A sum of squares for a cluster–Ising model on a wheel with six spokes

Each site has a spin ½ with Pauli matrices X, Y, Z, and a string is a product of these. Enclose the lowest eigenvalue E₀ of
  (a) H = −3X₁Z₂Z₆Z₇ − Z₁X₂Z₃Z₇ − Z₂X₃Z₄Z₇ − 3Z₃X₄Z₅Z₇ − Z₄X₅Z₆Z₇ − Z₁Z₅X₆Z₇ − Z₁Z₂Z₃Z₄Z₅Z₆X₇ + Z₁Z₂ + Z₁Z₆ + Z₁Z₇ + 3Z₂Z₃ + 3Z₂Z₇ + Z₃Z₄ + 3Z₃Z₇ + Z₄Z₅ + Z₄Z₇ + 3Z₅Z₆ + 3Z₅Z₇ + 3Z₆Z₇
  (b) H = −4X₁Z₂Z₆Z₇ − 4Z₁X₂Z₃Z₇ − 4Z₂X₃Z₄Z₇ − 4Z₃X₄Z₅Z₇ − 4Z₄X₅Z₆Z₇ − 4Z₁Z₅X₆Z₇ − Z₁Z₂Z₃Z₄Z₅Z₆X₇ + X₁X₂ + X₁X₆ + X₁X₇ + X₂X₃ + X₂X₇ + X₃X₄ + X₃X₇ + X₄X₅ + X₄X₇ + X₅X₆ + X₅X₇ + X₆X₇

Bounds are rounded outwards (lower ones down, upper ones up). Unless stated otherwise, percentages come from the rounded numbers as printed.

(a) Giving each term its own lowest eigenvalue, E₀ ≥ −35. The aim is to write the energy as a constant plus squares A†A, whose means cannot be negative. H is unchanged by the site permutations (2 6)(3 5) and (1 4)(2 3)(5 6). Average the ground state over the group that these generate, and write ≃ between operators that then have equal means. Then H ≃ −6X₁Z₂Z₆Z₇ − 4Z₁X₂Z₃Z₇ − Z₁Z₂Z₃Z₄Z₅Z₆X₇ + 4Z₁Z₂ + 2Z₁Z₇ + 6Z₂Z₃ + 12Z₂Z₇. In A†A, two strings with real coefficients leave a cross term only if they commute, and a relative factor i reverses that. Take
  A₁ = 5 − 4Z₁Z₂Z₃Z₄Z₅Z₆X₇ + 3Z₁X₂
    A₁² = 50 − 40Z₁Z₂Z₃Z₄Z₅Z₆X₇ + 30Z₁X₂
  A₂ = 4 + 3Z₂Z₃ + 7Z₂Z₇ + 4Z₃Z₇ − 4iZ₁Y₂Z₃ + iZ₁Y₂Z₇
    A₂†A₂ = 107 + 80Z₂Z₃ + 80Z₂Z₇ + 66Z₃Z₇ − 10Z₁X₂ − 50Z₁X₂Z₃Z₇ ≃ 107 + 80Z₂Z₃ + 146Z₂Z₇ − 10Z₁X₂ − 50Z₁X₂Z₃Z₇
  A₃ = 4 − 3X₁Z₂Z₆Z₇ + 2Z₁Z₆ + Z₁Z₇
    A₃² = 30 − 24X₁Z₂Z₆Z₇ + 16Z₁Z₆ + 8Z₁Z₇ + 4Z₆Z₇ ≃ 30 − 24X₁Z₂Z₆Z₇ + 16Z₁Z₂ + 8Z₁Z₇ + 4Z₂Z₇
Let W = A₁² + 3A₂†A₂ + 10A₃², and compare it with the energy term by term:
operator | coefficient in W | in 40H
X₁Z₂Z₆Z₇ | 10·(−24) = −240 | −240
Z₁X₂Z₃Z₇ | 3·(−50) = −150 | −160
Z₁Z₂Z₃Z₄Z₅Z₆X₇ | −40 | −40
Z₁Z₂ | 10·16 = 160 | 160
Z₁Z₇ | 10·8 = 80 | 80
Z₂Z₃ | 3·80 = 240 | 240
Z₂Z₇ | 3·146 + 10·4 = 478 | 480
Z₁X₂ | 30 + 3·(−10) = 0 | 0
1 | 50 + 3·107 + 10·30 = 671 | 0
So 40H ≃ W − 671 − 10Z₁X₂Z₃Z₇ + 2Z₂Z₇. As ⟨W⟩ ≥ 0 and no string's mean exceeds 1 in size, E₀ ≥ (−671 − 10 − 2)/40 = −17.075.

For an upper bound, start from the state with Z₁Z₂Z₃Z₄Z₅Z₆X₇ = Z₁X₂Z₃Z₇ = Z₂X₃Z₄Z₇ = Z₃X₄Z₅Z₇ = Z₁Z₅X₆Z₇ = X₁Z₂Z₆Z₇ = Z₄X₅Z₆Z₇ = 1. With c = cos θ and s = sin θ, U = exp(iθG/2) has U†PU = cP + i·sPG if P anticommutes with G. Apply U in turn for
  G = Z₄Y₅Z₆, c₁ = 3/5, s₁ = −4/5
  G = Z₂Y₃Z₄, c₂ = 3/5, s₂ = −4/5
  G = Y₃Z₄Z₇, c₃ = 12/13, s₃ = −5/13
  G = Z₄Y₅Z₇, c₄ = 12/13, s₄ = −5/13
Only products of the fixed strings have nonzero means in the starting state, so ⟨X₁Z₂Z₆Z₇⟩ = ⟨Z₃X₄Z₅Z₇⟩ = 1, ⟨Z₁X₂Z₃Z₇⟩ = c₃ = 12/13, ⟨Z₂X₃Z₄Z₇⟩ = c₂c₃ = 36/65, ⟨Z₄X₅Z₆Z₇⟩ = c₁c₄ = 36/65, ⟨Z₁Z₅X₆Z₇⟩ = c₄ = 12/13, ⟨Z₁Z₂Z₃Z₄Z₅Z₆X₇⟩ = c₁c₂ = 9/25, ⟨Z₁Z₂⟩ = ⟨Z₁Z₆⟩ = ⟨Z₁Z₇⟩ = ⟨Z₂Z₇⟩ = ⟨Z₃Z₄⟩ = ⟨Z₄Z₅⟩ = ⟨Z₄Z₇⟩ = ⟨Z₆Z₇⟩ = 0, ⟨Z₂Z₃⟩ = c₂s₃ = −3/13, ⟨Z₃Z₇⟩ = s₂c₃ = −48/65, ⟨Z₅Z₆⟩ = c₁s₄ = −3/13, ⟨Z₅Z₇⟩ = s₁c₄ = −48/65. This gives ⟨H⟩ = −3 − 12/13 − 36/65 − 3 − 36/65 − 12/13 − 9/25 + 3·(−3/13) + 3·(−48/65) + 3·(−3/13) + 3·(−48/65) = −4917/325 ≤ −15.1292.

Hence −17.075 ≤ E₀ ≤ −15.1292, a gap of 13% of the trial energy's depth below the spectrum's mean (at 0). Numerically (uncertified) E₀ ≈ −16.0105, so the lower bound has 55% of the slack. Of the unrounded lower bound's slack in the ground state, in shares rounded to add up, the squares in turn hold 20%, 23%, 47%, and the leftover terms 10%.

(b) Term by term, E₀ ≥ −37. H is unchanged by the site permutations (1 2 3 4 5 6) and (1 3)(4 6). Average the ground state over the group that these generate, and write ≃ between operators that then have equal means. Then H ≃ −24Z₁X₂Z₃Z₇ − Z₁Z₂Z₃Z₄Z₅Z₆X₇ + 6X₁X₂ + 6X₁X₇. Take
  A₁ = 10 − 10Z₁Z₅X₆Z₇ + 3X₁X₆ + 2X₆X₇
    A₁² = 213 − 200Z₁Z₅X₆Z₇ + 60X₁X₆ + 40X₆X₇ + 12X₁X₇ ≃ 213 − 200Z₁X₂Z₃Z₇ + 60X₁X₂ + 52X₁X₇
Let W = A₁²:
operator | in W | in 10H
Z₁X₂Z₃Z₇ | −200 | −240
Z₁Z₂Z₃Z₄Z₅Z₆X₇ | 0 | −10
X₁X₂ | 60 | 60
X₁X₇ | 52 | 60
1 | 213 | 0
So 10H ≃ W − 213 − 40Z₁X₂Z₃Z₇ − 10Z₁Z₂Z₃Z₄Z₅Z₆X₇ + 8X₁X₇. Thus E₀ ≥ (−213 − 40 − 10 − 8)/10 = −271/10 = −27.1.

For an upper bound, take the state with Z₁Z₂Z₃Z₄Z₅Z₆X₇ = Z₁X₂Z₃Z₇ = Z₂X₃Z₄Z₇ = Z₃X₄Z₅Z₇ = Z₁Z₅X₆Z₇ = X₁Z₂Z₆Z₇ = Z₄X₅Z₆Z₇ = 1. Only products of the fixed strings have nonzero means, so ⟨X₁X₂⟩ = ⟨X₁X₆⟩ = ⟨X₁X₇⟩ = ⟨X₂X₃⟩ = ⟨X₂X₇⟩ = ⟨X₃X₄⟩ = ⟨X₃X₇⟩ = ⟨X₄X₅⟩ = ⟨X₄X₇⟩ = ⟨X₅X₆⟩ = ⟨X₅X₇⟩ = ⟨X₆X₇⟩ = 0. This gives ⟨H⟩ = −4 − 4 − 4 − 4 − 4 − 4 − 1 = −25.

Hence −27.1 ≤ E₀ ≤ −25, a gap of 8.4% of the trial energy's depth below the spectrum's mean (at 0). Numerically E₀ ≈ −25.3355, so the lower bound has 84% of the slack.